Temple and Lehmann bounds for a spiked oscillator in the g wave

In the continuum in three dimensions, H = −∇² + V(r) (ħ = 1, mass ½), with V(r) = r² + 0.1/√r. Bound the lowest level E with ℓ = 4, using N-term polynomials in r times r⁵ e^(−2.5r) or in r² times r⁵ e^(−0.5r²) as reduced radial functions. Errors are relative to the kinetic energy.

Bounds are rounded outwards (lower ones down, upper ones up), and Temple's parameter ρ is rounded down. Errors and the gap come from the printed numbers.

Temple's bound, E ≥ ⟨H⟩ − σ²/(ρ − ⟨H⟩) with σ² = ⟨H²⟩ − ⟨H⟩², follows from (H − E)(H − ρ) ≥ 0. It needs a ρ above ⟨H⟩ and no higher than the rest of this sector's spectrum. Interval arithmetic shows V ≥ 0.07541 + 0.998001r². That harmonic potential, a constant plus b²r² with b = 0.999, adds b(4n + 11) to that constant for n nodes. It therefore has its second level at 0.07541 + 0.999·15 ≈ 15.060, so take ρ = 15. For reference, node counting gives 11.06725741 < E < 11.06725742, with a kinetic energy near 5.49. The tables give the N-term Ritz upper bound, that state's variance and Temple bound, and Lehmann's lower bound. Brackets give errors from the middle of the node count's interval.

For u = r⁵ e^(−2.5r), Hu/u = 25/r + 0.1/√r − 6.25 + r². ⟨1/r⟩ = 1/2 = 0.5, ⟨1/√r⟩ = 46189√5 √π/262144 ≈ 0.698327 and ⟨r²⟩ = 5.28, so ⟨H⟩ ≈ 11.59983. The square is 625/r² + 5/r^(3/2) − 312.49/r − 1.25/√r + 39.0625 + 50r + 0.2r^(3/2) − 12.5r² + r⁴, so ⟨H²⟩ ≈ 173.6111 + 1.8377 − 156.2450 − 0.8729 + 39.0625 + 110.0000 + 0.6746 − 66.0000 + 38.4384 ≈ 140.506 and σ² ≈ 5.950. Temple subtracts 5.950/3.400 ≈ 1.750.
With u normalized and ru added, the matrices of 1, H and H² are S ≈ [[1, 2.2], [2.2, 5.28]], H ≈ [[11.5998, 25.1246], [25.1246, 61.7757]] and G ≈ [[140.506, 294.445], [294.445, 748.398]]. From the unrounded entries, Ritz's equation is λ² − 28.3508λ + 193.954 ≈ 0. Lehmann's bound, the best Temple bound in the span, is the root below ρ of det(G − ρH − λ(H − ρS)), here λ² − 39.1459λ + 297.050 ≈ 0.
N | Ritz | its σ² | its Temple bound | Lehmann
1 | 11.5999 (9.7%) | 5.950 | 9.84 (22%) | 9.84 (22%)
2 | 11.54 (8.6%) | 4.62 | 10.20 (16%) | 10.29 (14%)
3 | 11.131 (1.2%) | 1.12 | 10.84 (4.1%) | 10.93 (2.5%)
4 | 11.123 (1.0%) | 1.16 | 10.82 (4.5%) | 10.93 (2.5%)
6 | 11.0712 (0.072%) | 0.146 | 11.034 (0.61%) | 11.050 (0.31%)
8 | 11.06810 (0.015%) | 0.0320 | 11.0599 (0.13%) | 11.0635 (0.068%)
At N = 8 (0.1 s), the Ritz state's innermost 1% of probability carries 6% of σ², and its outermost 1% carries 81%.

For u = r⁵ e^(−0.5r²), Hu/u = 0.1/√r + 11. ⟨1/√r⟩ ≈ 0.672712, so ⟨H⟩ ≈ 11.0672712. The square is 0.01/r + 2.2/√r + 121, so ⟨H²⟩ ≈ 0.0046 + 1.4800 + 121.0000 ≈ 122.4846 and σ² ≈ 0.00005975, from unrounded values. Temple subtracts 0.00005975/3.933 ≈ 0.00001519.
Adding r²u gives S ≈ [[1, 5.5], [5.5, 35.75]], H ≈ [[11.0673, 60.8532], [60.8532, 417.457]] and G ≈ [[122.485, 673.225], [673.225, 4948.57]]. From the unrounded entries, Ritz's equation is λ² − 26.1322490528λ + 166.728144072 ≈ 0. Lehmann's is λ² − 26.13383643λ + 166.7457036 ≈ 0.
N | Ritz | its σ² | its Temple bound | Lehmann
1 | 11.0672712 (0.00025%) | 0.0000597 | 11.0672560 (0.000026%) | 11.0672560 (0.000026%)
2 | 11.06725834 (0.000017%) | 8.22×10⁻⁶ | 11.0672562 (0.000022%) | 11.0672562 (0.000022%)
3 | 11.06725757 (2.8×10⁻⁶%) | 2.11×10⁻⁶ | 11.06725703 (7.0×10⁻⁶%) | 11.06725703 (7.0×10⁻⁶%)
At N = 3, the Ritz state's innermost 1% of probability carries 43% of σ², and its outermost 1% carries 16%. The node count's ρ = 15.06 would take Lehmann's bound to 11.06725704 (6.8×10⁻⁶%).

With ρ = 15, the tables give at best 11.06725703 ≤ E ≤ 11.06725757, a gap of 9.8×10⁻⁶%.